The saturation field of the Hubbard model on the CdSO₄ net

Spin-½ electrons move on an infinite three-dimensional lattice with sites A and B in each cell. Each cell's bonds, with the far end's cell offset in brackets, are of two types:
  α: A–B, B–A(0,0,1)
  β: A–A(1,0,0), B–B(0,1,0)
Each site has four bonds.

  H = −Σ_bonds t T_ij + Σ_sites (U/2) q_i²,

with T_ij = Σ_σ (c†_iσ c_jσ + h.c.) and q_i = n_i − 1. Here t = 1 and U = 6. There is n = 1 electron per site. A field adds −ω times the total Sᶻ. What is the least ω = ω_c at which the state with all spins up is a ground state?

Bounds are rounded outwards (lower ones down, upper ones up), and Lanczos's values of Δ up; a tiny safety margin can shift even round values. Percentages come from the printed bounds.

A lower bound on ω_c. The polarized state cannot hop, and is an eigenstate of H with energy 0 per site. If one flipped spin changes H by Δ, a dilute gas of them wins for ω < −Δ. Apply S⁻_A − S⁻_B, summed over the cells R with phase exp(ik·R) at k = (π, π, 0). Lanczos's recursion from this state has the diagonal elements 0, 6, 6, 6, 6 and squared couplings 16, 12, 16, 52/3. Two vectors give Δ = 3 − √(9 + 16) ≤ −2.0000, and further ones −2.3245, −2.4278 and −2.4735.
A larger basis has every configuration, up to translation, that H reaches in a few steps from a flip within one site. With 94 of them, the lowest Δ is about −1.309 at k = (0, 0, 0), −1.139 at (0, 0, π/2), −0.704 at (0, 0, π), −2.119 at (0, π, 0), −1.872 at (0, π, π), −2.429 at (π, π, 0) and −1.881 at (π, π, π). At k = (π, π, 0) the proved bounds are:
steps | configurations | ω_c is at least
1 | 10 | 2.0000
2 | 34 | 2.3245
3 | 94 | 2.4286
4 | 210 | 2.4761
6 | 674 | 2.5042
The flip can also fall apart. A hole at k = (π, π, 0) changes H by at most −1.0000, and a distant down electron at k = (0, 0, 0) by at most −1.0000, so ω_c ≥ 2, which is no better.

An upper bound. Spread the terms of one cell of H − ωSᶻ over equivalent places in a cluster operator h, or in several (I, II, …). The whole is then a positive sum of symmetric copies of these, so if all spins up is lowest in each, it is an exact ground state. The table has the least ω for which this was proved, with each type of term's total shared equally and with the shares optimized. In equal sharing, each of several clusters counts once for every symmetric copy that it has per cell. All sites are equivalent. Sites are named by position, so B100 is site B of cell (1,0,0).
row | sites | bonds | equal weights | optimized | excess over 2.5042 | seconds
(a) | A000 B000; A000 A100 | 1α; 1β | 5.545 | 5.545 | 121% | <0.1
(b) | A000 B000 B010 | 1α 1β | 5.461 | 4.745 | 89% | <0.1
(c) | A000 B000 A010 B010 | 2α 1β | 6.581 | 4.383 | 75% | <0.1
(d) | A000 B000 A001 B010 | 2α 1β | 6.701 | 4.325 | 73% | 0.1
(e) | A001 B100 A101 B101 A201 | 2α 2β | 6.543 | 4.001 | 60% | 0.2
(f) | A000 B000 A001 A100 B100 A101 | 4α 2β | 4.574 | 4.171 | 67% | 0.5
(g) | A000 B000 A010 B010 A011 B020 | 3α 2β | 6.952 | 3.844 | 54% | 0.7
(h) | A000 B000 A001 B010 A100 B100 A101 | 4α 3β | 4.404 | 3.909 | 56% | 2
(i) | A000 B000 A001 A010 B010 A011 B020 | 4α 2β | 7.973 | 3.731 | 49% | 2

Row (a), with sites numbered from 1 as listed, has bonds α 12 in I and β 12 in II. At ω = 5.55, take
  h on I = −2 T_12 + 3(q_1² + q_2²)/2 − 5.55(Sᶻ_1 + Sᶻ_2)/2.
  h on II = −2 T_12 + 3(q_1² + q_2²)/2 − 5.55(Sᶻ_1 + Sᶻ_2)/2.
All spins up has −2.775 and −2.775. With Sᶻ lower by ½, 1, 3/2, … the lowest levels exceed that by about 0.89, 0.003, 3.66, 5.55 on I; 0.89, 0.003, 3.66, 5.55 on II. So ω_c ≤ 5.55. The table's 5.545 has a separate certificate, not shown, with less rounded coefficients.

Row (b) has bonds α 12, β 23. At ω = 4.75, take
  h = −2 T_12 − 2 T_23 + 0.814 q_1² + 4.372 q_2² + 0.814 q_3² − 2.376 Sᶻ_1 − 4.748 Sᶻ_2 − 2.376 Sᶻ_3.
All spins up has −4.75. The levels exceed that by about 0.68, 0.004, 1.55, 2.15, 7.24, 9.50. So ω_c ≤ 4.75. The table's 4.745 has a separate certificate.

Row (e) has bonds α 23 34, β 13 35. At ω = 4.01, take
  h = −2(T_23 + T_34)/2 − 2(T_13 + T_35)/2 + (q_1² + q_5²)/2 + (q_2² + q_4²)/2 + 4 q_3² − 2.008(Sᶻ_1 + Sᶻ_5)/2 − 2.008(Sᶻ_2 + Sᶻ_4)/2 − 4.004 Sᶻ_3.
All spins up has −4.01. The levels exceed that by about 0.30, 0.004, 0.76, 0.85, 1.65, 1.74, 2.59, 2.64, 6.78, 8.02. So ω_c ≤ 4.01. The table's 4.001 has a separate certificate.

Row (g) has bonds α 12 34 45, β 24 46. At ω = 3.85, take
  h = −0.266 T_12 − 1.734(T_34 + T_45)/2 − 1.167 T_24 − 0.833 T_46 − 0.08 q_1² + 1.034 q_2² + 0.934(q_3² + q_5²)/2 + 3.667 q_4² + 0.445 q_6² − 0.275 Sᶻ_1 − 1.408 Sᶻ_2 − 1.657(Sᶻ_3 + Sᶻ_5)/2 − 3.572 Sᶻ_4 − 0.788 Sᶻ_6.
All spins up has −3.85. The levels exceed that by about 0.002, 0.002, 0.05, 0.22, 0.75, 0.91, 1.48, 1.63, 2.48, 2.81, 6.62, 7.70. So ω_c ≤ 3.85. The table's 3.844 has a separate certificate.

Row (i) is best, and equal weights reach only 4.404. Result: 2.5042 ≤ ω_c ≤ 3.731. So no larger complex can lie more than 1.2268 per flip below the best of the trial states. The upper bound comes from row (i), by a separate certificate that is not shown.